The best order of 7 unequal ions on a ring

7 classical particles move on a circle of radius 1: 3 of kind A (charge q = 3), 2 of kind B (charge q = 4) and 2 of kind C (charge q = 6). A pair at chord distance r adds qq′/r. Find the order in the ground state, and enclose its energy E₀.

Bounds, including the cost of other orders, are rounded outwards (lower ones down, upper ones up), and the closest rival's energy down and its slack up. Percentages come from the printed bounds.

Clusters first. Each pair is best off diametrically opposite, which gives AA 3 × 4.5, AB 6 × 6, AC 6 × 9, BB 1 × 8, BC 4 × 12, CC 1 × 18. So E₀ ≥ 177.5. The sum of a triple's three such pair energies has the minimum (certified as below) AAA 15.588 (×1), AAB 19.019 (×6), AAC 25.733 (×6), ABB 23.051 (×3), ABC 30.938 (×12), ACC 41.122 (×3), BBC 36.823 (×2), BCC 48.317 (×2). Each pair lies in 5 triples, and dividing the total by 5 gives E₀ ≥ 203.63. The 35 clusters of 4, divided by 10, give 224.19. The 21 clusters of 5, divided by 10, give 241.32.

In a fixed cyclic order a pair's angle θ stays between 0 and 2π, and with r = 2 sin(θ/2) its energy has a second derivative of at least (1/8)qq′. Under shifts δ with Σqδ = 0, the pairs' Taylor terms ½ × (1/8)qq′(δ − δ′)² add up to (29/16)Σqδ², as Σq = 29. So trial angles with net torques G (per radian) bound their whole order by E ≥ E_trial − Σ (4/29)G²/q. Take ABBACAC at 0, 46.3, 96.8, 143.1, 197.1, 251.6, 306.1 degrees. For each later particle, a row gives the distance, the pair energy and the torque on that particle, each calculated from the angles.
A₁ | 0.786, 15.26175, 17.847 | 1.496, 8.02356, 3.562 | 1.897, 4.74383, 0.791 | 1.978, 9.10115, −0.684 | 1.622, 5.54827, −2.001 | 0.906, 19.85822, −19.529
B₂ | 0.853, 18.7543, 19.882 | 1.496, 8.02356, 3.562 | 1.935, 12.40042, 1.615 | 1.951, 6.14927, −0.69 | 1.534, 15.642, −6.539
B₃ | 0.786, 15.26175, 17.847 | 1.535, 15.6306, 6.523 | 1.952, 6.14807, 0.687 | 1.935, 12.40324, −1.621
A₄ | 0.908, 19.8242, 19.454 | 1.623, 5.54478, 1.996 | 1.978, 9.09996, 0.68
C₅ | 0.916, 19.65607, 19.082 | 1.628, 22.10988, 7.885
A₆ | 0.916, 19.65607, 19.082
particle | G | slack
A₁ | 0.014 | 9.0×10⁻⁶
B₂ | 0.017 | 1.0×10⁻⁵
B₃ | 0.008 | 2.2×10⁻⁶
A₄ | 0.07 | 0.00023
C₅ | −0.059 | 8.0×10⁻⁵
A₆ | −0.008 | 2.9×10⁻⁶
C₇ | −0.042 | 4.1×10⁻⁵
The rows' pair energies sum to 62.53678 + 60.96955 + 49.44366 + 34.46894 + 41.76595 + 19.65607. The minimum for ABBACAC is therefore in [268.84057, 268.84095].

trial for ABBACAC | lower | upper | gap/E₀
equal spacing | 264.4 | 269.7 | 2.0%
equilibrium rounded to 5° | 266.1 | 269.1 | 1.1%
equilibrium rounded to 1° | 268.766 | 268.848 | 0.031%
equilibrium rounded to 0.1° | 268.84057 | 268.84095 | 0.00014%
Measured from the final upper bound, the cluster bounds leave 34%, 24%, 17% and 10%.

The closest rival, ABACABC, taken at 0, 46.3, 92.5, 146.3, 200.3, 247, 306.1, has the torques 0.067, −0.081, −0.004, 0.061, −0.014, 0.104, −0.133, so it can't go below its energy less its slack, 268.8716 − 0.0014 = 268.8702. Certifying all 18 orders (up to rotation and reflection) at their equilibria, in interval arithmetic, took 0.04 s. The table has the lowest 14 and the highest two.
rank | order | spacings, each to the nearest degree | E, at least
1 | ABBACAC | 46, 51, 46, 54, 54, 54, 54 | 268.84089
2 | ABACABC | 46, 46, 54, 54, 47, 59, 54 | 268.8714
3 | AACABBC | 42, 54, 54, 46, 51, 59, 54 | 268.8908
4 | ABABCAC | 46, 46, 46, 59, 55, 55, 54 | 268.9112
5 | AACBABC | 42, 54, 59, 46, 46, 59, 54 | 268.943
6 | AABBCAC | 42, 46, 51, 59, 55, 54, 54 | 268.945
7 | AABCABC | 42, 46, 59, 54, 47, 59, 54 | 268.958
8 | AABCBAC | 42, 46, 59, 59, 47, 54, 54 | 268.962
9 | AAACBBC | 41, 41, 54, 59, 52, 59, 54 | 269.013
10 | AABCACB | 41, 46, 59, 55, 55, 59, 46 | 269.014
11 | AABACBC | 42, 46, 46, 54, 60, 60, 54 | 269.018
12 | ABABACC | 46, 46, 46, 46, 54, 68, 54 | 269.111
13 | AABBACC | 42, 46, 50, 46, 54, 68, 54 | 269.128
14 | AAABCBC | 41, 41, 46, 59, 60, 60, 54 | 269.131
17 | AAABBCC | 41, 41, 46, 51, 59, 68, 54 | 269.268
18 | AAABCCB | 41, 41, 46, 59, 68, 59, 46 | 269.352
The first equilibrium's energy is at most 268.84090. So 268.84089 ≤ E₀ ≤ 268.84090, and the ground state is ABBACAC. Any inequivalent order costs at least 0.030 more, about 0.011% of E₀.